Exactly solvable pieces for the spin-3/2 Heisenberg model on the stacked deltoidal trihexagonal lattice, J = (1, 1, 1, 1, 1)

Spins 3/2 sit on the infinite stacked deltoidal trihexagonal lattice (identical layers directly above each other). Its 3D cell has six sites (A, B1 to B3, C1, C2), and B1(−1,1,0) is B1 shifted by (−1,1,0) cells. Each cell's 18 bonds form five symmetry classes:
class 1, J₁ = 1: A–B1, A–B1(−1,1,0), A–B2, A–B2(−1,0,0), A–B3, A–B3(0,1,0) (in a layer, making sheets)
class 2, J₂ = 1: B1–C1, B1–C2, B2–C1(0,1,0), B2–C2, B3–C1, B3–C2(−1,0,0) (in a layer, making sheets)
class 3, J₃ = 1: B1–B1(0,0,1), B2–B2(0,0,1), B3–B3(0,0,1) (between layers, making chains)
class 4, J₄ = 1: A–A(0,0,1) (between layers, making chains)
class 5, J₅ = 1: C1–C1(0,0,1), C2–C2(0,0,1) (between layers, making chains)
H = Σ J Sᵢ·Sⱼ counts each bond once, with ħ = 1. Bound the ground-state energy per site, e.

Decimal bounds are rounded outwards (lower ones down, upper ones up). Gaps and percentages come from the printed numbers.

Let cₖ be the mean of ⟨S·S⟩ over class k. The classes have 1, 1, 1/2, 1/6 and 1/3 bonds per site, so e = c₁ + c₂ + (1/2)c₃ + (1/6)c₄ + (1/3)c₅. An operator inequality on a small piece, averaged over its symmetry copies, constrains c₁, c₂, c₃, c₄ and c₅ in any state. Minimizing e under such constraints gives a lower bound. A piece's sites are numbered as listed, and a sum of spins shares its letter with its quantum number.

Single bonds allow −15/4 ≤ c₁, c₂, c₃, c₄, c₅ ≤ 9/4, so e ≥ −45/4, with the optimum c = (−15/4, −15/4, −15/4, −15/4, −15/4).

Stars.
(a) On the five-arm star {C1, B1, B3, B2(0,−1,0), C1(0,0,1), C1(0,0,−1)}, K = S₂+…+S₆ and T = S₁+K give S₁·K = (1/2)T(T+1) − (1/2)K(K+1) − 15/8, with minimum −51/4 at (K, T) = (15/2, 6) (next −45/4 at (13/2, 5), then −39/4 at (11/2, 4)). Its bonds 1–2, 1–3, 1–4 (class 2) and 1–5, 1–6 (class 5) give 3c₂ + 2c₅ ≥ −51/4, which the last optimum's −75/4 violates.
(b) On the six-arm star {B1, A, C1, C2, B1(0,0,1), B1(0,0,−1), A(1,−1,0)}, K = S₂+…+S₇ and T = S₁+K give S₁·K = (1/2)T(T+1) − (1/2)K(K+1) − 15/8, with minimum −15 at (K, T) = (9, 15/2) (next −27/2 at (8, 13/2), then −12 at (7, 11/2)). Its bonds 1–2, 1–7 (class 1), 1–3, 1–4 (class 2) and 1–5, 1–6 (class 3) give 2c₁ + 2c₂ + 2c₃ ≥ −15, which the last optimum's −45/2 violates.
(c) On the eight-arm star {A, B1, B2, B3, A(0,0,1), A(0,0,−1), B2(−1,0,0), B3(0,1,0), B1(−1,1,0)}, K = S₂+…+S₉ and T = S₁+K give S₁·K = (1/2)T(T+1) − (1/2)K(K+1) − 15/8, with minimum −39/2 at (K, T) = (12, 21/2) (next −18 at (11, 19/2), then −33/2 at (10, 17/2)). Its bonds 1–2, 1–3, 1–4, 1–7, 1–8, 1–9 (class 1) and 1–5, 1–6 (class 4) give 6c₁ + 2c₄ ≥ −39/2, which the last optimum's −30 violates.
By (a), (b) and (c), e = (1/6)(3c₂ + 2c₅) + (1/4)(2c₁ + 2c₂ + 2c₃) + (1/12)(6c₁ + 2c₄) ≥ −17/8 − 15/4 − 13/8 = −15/2, now at c = (−5/2, −9/4, −11/4, −9/4, −3).

Complete multipartite pieces.
(d) On the square {A, C1, B1, B3} (opposite corners first), K = S₁+S₂, L = S₃+S₄ and T = K+L give K·L = (1/2)T(T+1) − (1/2)L(L+1) − (1/2)K(K+1), with minimum −12 at (K, L, T) = (3, 3, 0) (next −11 at (3, 3, 1)). Its bonds 1–3, 1–4 (class 1) and 2–3, 2–4 (class 2) give 2c₁ + 2c₂ ≥ −12, which the last optimum's −19/2 satisfies.
They gain nothing, as c = (−5/2, −9/4, −11/4, −9/4, −3) still satisfies all 3 inequalities kept for these pieces. The others are 2c₁ + c₃ + c₄ ≥ −12, from equal weights on the square {A, B1(0,0,1), B1, A(0,0,1)} (opposite corners first); and 2c₂ + c₃ + c₅ ≥ −12, from equal weights on the square {B1, C1(0,0,1), C1, B1(0,0,1)} (opposite corners first).

Trial states give upper bounds.
Put B1, B2 and B3 down and A, C1 and C2 up, reversing with each step along the third axis. Then 6 of 6, 6 of 6, 3 of 3, 1 of 1 and 2 of 2 bonds are antiparallel, so c = (−9/4, −9/4, −9/4, −9/4, −9/4) and e ≤ −27/4 = −6.75.
On each antiparallel bond, with i up and j down, now apply exp(−2iθ SˣᵢSʸⱼ), and write s = sin θ, u = cos θ. These gates commute, and a partner of spin S shortens a site's mean spin by u^(2S). Summing 2S over a site's partners gives m = 24 (A), 18 (B1, B2, B3) and 15 (C1, C2). With g = uᵐ⁻¹, a gated bond's ⟨S·S⟩ is multiplied by gᵢgⱼ + s(gᵢ + gⱼ):
  c₁ = −(9/4)u⁴⁰ − (9/4)su¹⁷ − (9/4)su²³
  c₂ = −(9/4)u³¹ − (9/4)su¹⁴ − (9/4)su¹⁷
  c₃ = −(9/4)u³⁴ − (9/2)su¹⁷
  c₄ = −(9/4)u⁴⁶ − (9/2)su²³
  c₅ = −(9/4)u²⁸ − (9/2)su¹⁴
At s = 0.06, c ≈ (−2.3539, −2.3902, −2.3780, −2.3299, −2.4025) and e ≤ −7.1222.

Each row keeps the pieces above it, except in the last column. Gaps run from the exact fractions above to the −7.1222 of the gated state, relative to its magnitude.
pieces added | inequalities kept for these pieces (the strongest for each left side) | e ≥ | gap | e ≥ from these and single bonds
single bonds | 10 | −11.2500 | 58% | −11.2500
stars | 27 | −7.5000 | 5.3% | −7.5000
complete multipartite pieces | 3 | −7.5000 | 5.3% | −9.2500
The last column also rests on:
  for complete multipartite pieces, e = (1/6)c₃ + (1/6)c₅ + (1/3)(2c₁ + 2c₂) + (1/6)(2c₁ + c₃ + c₄) + (1/6)(2c₂ + c₃ + c₅) ≥ −5/8 − 5/8 − 4 − 2 − 2 = −37/4
Of the inequalities kept in all rows together, 24 aren't printed above, as no bound in the table needs them.

So −7.5000 ≤ e ≤ −7.1222. The gated state leaves slack 0.7744 in (a), 0.7558 in (b) and 0.7168 in (c). Multiplied by 1/6, 1/4 and 1/12, that is 34%, 50% and 16% of the gap of 0.3778. With e ≤ −7.1222, single bonds and the lettered inequalities force c₁ ≤ −1.244; c₂ ≤ −0.994; c₃ ≤ −0.744; c₅ ≤ 0.384.

Varying J₃ alone also uses:
  2c₁ + 2c₃ ≥ −21/2, from equal weights on the four-arm star {B1, A, B1(0,0,1), B1(0,0,−1), A(1,−1,0)}
  2c₂ + 2c₃ ≥ −21/2, from equal weights on the four-arm star {B1, C1, C2, B1(0,0,1), B1(0,0,−1)}
  3c₂ + c₅ ≥ −21/2, from equal weights on the four-arm star {C1, B1, B3, B2(0,−1,0), C1(0,0,1)}
  6c₁ ≥ −15, from equal weights on the six-arm star {A, B1, B2, B3, B2(−1,0,0), B3(0,1,0), B1(−1,1,0)}
The bound is then a broken line:
J₃ | optimal c | e ≥
0 to 1 | (−5/2, −11/4, −9/4, −9/4, −9/4) | −51/8 − (9/8)J₃
1 to 2 | (−9/4, −9/4, −3, −3, −3) | −6 − (3/2)J₃